An electron in a layer with a magnetic field: hypervirial bounds

In effective atomic units, H = −½ d²/dz² + 0.005z² acts in the 1D continuum region 0 < z < 6, with ψ = 0 on both walls. A magnetic field B = 0.1 lies in the plane of the walls, and the momentum along them centres its parabola at z = 0. Use moments of the density to locate E, the lowest level, and its force on the wall at z = R = 6, meaning −∂E/∂R at fixed potential.

Bounds, including intermediate ones, are rounded outwards (lower ones down, upper ones up), and the e at which the search starts is rounded down. Gaps come from the printed numbers.

With z = 6x and e = 72E, u = ψ obeys −u″ + Qu = eu, where Q = (324/25)x². Let ∫u² dx = 1 and w = u′(1)². For g(0) = 0, the commutator with g∂ + ∂g gives ⟨Dg⟩ = g(1)w, where Dg = ½g‴ + 2(e − Q)g′ − Q′g. So
  g = x: w = 2e − (1296/25)⟨x²⟩
  g = x²: w = 4e⟨x⟩ − (1944/25)⟨x³⟩
  g = x³: w = 6e⟨x²⟩ + 3 − (2592/25)⟨x⁴⟩
  g = x⁴: w = 8e⟨x³⟩ + 12⟨x⟩ − (648/5)⟨x⁵⟩
  g = x⁵: w = 10e⟨x⁴⟩ + 30⟨x²⟩ − (3888/25)⟨x⁶⟩
  g = x⁶: w = 12e⟨x⁵⟩ + 60⟨x³⟩ − (4536/25)⟨x⁷⟩
  g = x⁷: w = 14e⟨x⁶⟩ + 105⟨x⁴⟩ − (5184/25)⟨x⁸⟩
If Dg > 0 inside and g(1) ≤ 0, the two sides have opposite signs, so no level has that e. Dg is linear in e, so checking two energies excludes all between. The windows below are placed knowing the levels, from local-energy bounds.

Since 0.005z² ≥ 0, and the lowest level without it is at least 0.137, E ≥ 0.1370. The search therefore starts at e = 9.

g = 3x − 11x² − 17x³ + 76x⁴ − 76x⁵ + 25x⁶ has g(1) = 0 and
  Dg = e(6 − 44x − 102x² + 608x³ − 760x⁴ + 300x⁵) − 51 + 912x − (60888/25)x² + (58884/25)x³ + (44064/25)x⁴ − (49248/5)x⁵ + (295488/25)x⁶ − 4536x⁷.
At e = 9 that is 3 + 516x − (83838/25)x² + (195684/25)x³ − (126936/25)x⁴ − (35748/5)x⁵ + (295488/25)x⁶ − 4536x⁷, which stays above 0.75 on 0 < x < 1, coming closest near x = 0.76.
At e = 11 that is 15 + 428x − (88938/25)x² + (226084/25)x³ − (164936/25)x⁴ − (32748/5)x⁵ + (295488/25)x⁶ − 4536x⁷, which stays above 0.73 on 0 < x < 1, coming closest near x = 0.41.
This excludes 9 ≤ e ≤ 11.

g = 3x − 22x³ + 81x⁵ − 96x⁶ + 34x⁷ has g(1) = 0 and
  Dg = e(6 − 132x² + 810x⁴ − 1152x⁵ + 476x⁶) − 66 + (56862/25)x² − 5760x³ + (146274/25)x⁴ − (314928/25)x⁶ + (435456/25)x⁷ − (176256/25)x⁸.
At e = 11 that is (20562/25)x² − 5760x³ + (369024/25)x⁴ − 12672x⁵ − (184028/25)x⁶ + (435456/25)x⁷ − (176256/25)x⁸, which stays above 7.3x² on 0 < x < 1, coming closest near x = 0.71.
At e = 12 that is 6 + (17262/25)x² − 5760x³ + (389274/25)x⁴ − 13824x⁵ − (172128/25)x⁶ + (435456/25)x⁷ − (176256/25)x⁸, which stays above 0.39 on 0 < x < 1, coming closest near x = 0.44.
This excludes 11 ≤ e ≤ 12.

g = 3x − 65x² + 174x³ + 49x⁴ − 559x⁵ + 581x⁶ − 183x⁷ has g(1) = 0 and
  Dg = e(6 − 260x + 1044x² + 392x³ − 5590x⁴ + 6972x⁵ − 2562x⁶) + 522 + 588x − (423138/25)x² + (199572/5)x³ − (931383/25)x⁴ − (31752/5)x⁵ + (2173392/25)x⁶ − (2635416/25)x⁷ + (948672/25)x⁸.
At e = 21 that is 648 − 4872x + (124962/25)x² + (240732/5)x³ − (3866133/25)x⁴ + (700308/5)x⁵ + (828342/25)x⁶ − (2635416/25)x⁷ + (948672/25)x⁸, which stays above 1 on 0 < x < 1, coming closest near x = 1.
At e = 27 that is 684 − 6432x + (281562/25)x² + (252492/5)x³ − (4704633/25)x⁴ + (909468/5)x⁵ + (444042/25)x⁶ − (2635416/25)x⁷ + (948672/25)x⁸, which stays above 3 on 0 < x < 1, coming closest near x = 0.72.
This excludes 21 ≤ e ≤ 27.

Local-energy bounds show that the lowest level is the only one between e = 12 and 21, with the next Δ ≈ 30.3 higher. For each degree of g, linear programs extend chains of excluded windows inwards from those two values until the steps become small, each aimed part of the way to the known level and checked exactly. On what is left, any g with g(1) = 1 puts w between the extremes of Dg.
degree | new windows | e ≥ | e ≤ | gap/Δ | w ≥ | w ≤ | seconds
4 | 0 | 12.0 | 21.0 | 0.30 | 7 | 27 | 0.06
6 | 5 | 12.0 | 16.5 | 0.15 | 11.3 | 18.5 | 0.1
8 | 10 | 13.17 | 13.58 | 0.014 | 13.19 | 13.82 | 0.3
10 | 11 | 13.337 | 13.367 | 9.9e-4 | 13.452 | 13.495 | 0.3
12 | 12 | 13.3508 | 13.3527 | 6.3e-5 | 13.4718 | 13.4748 | 0.5
The best of these give 0.185427 ≤ E ≤ 0.185455, and the force w/(2R³) = w/432 lies between 0.0311847 and 0.0311917.

The eigenfunction has e ≈ 13.35, ⟨x⟩ ≈ 0.4726 and ⟨x²⟩ ≈ 0.2552 (uncertified), so the first relation reads w ≈ 26.70 − 13.23 ≈ 13.5.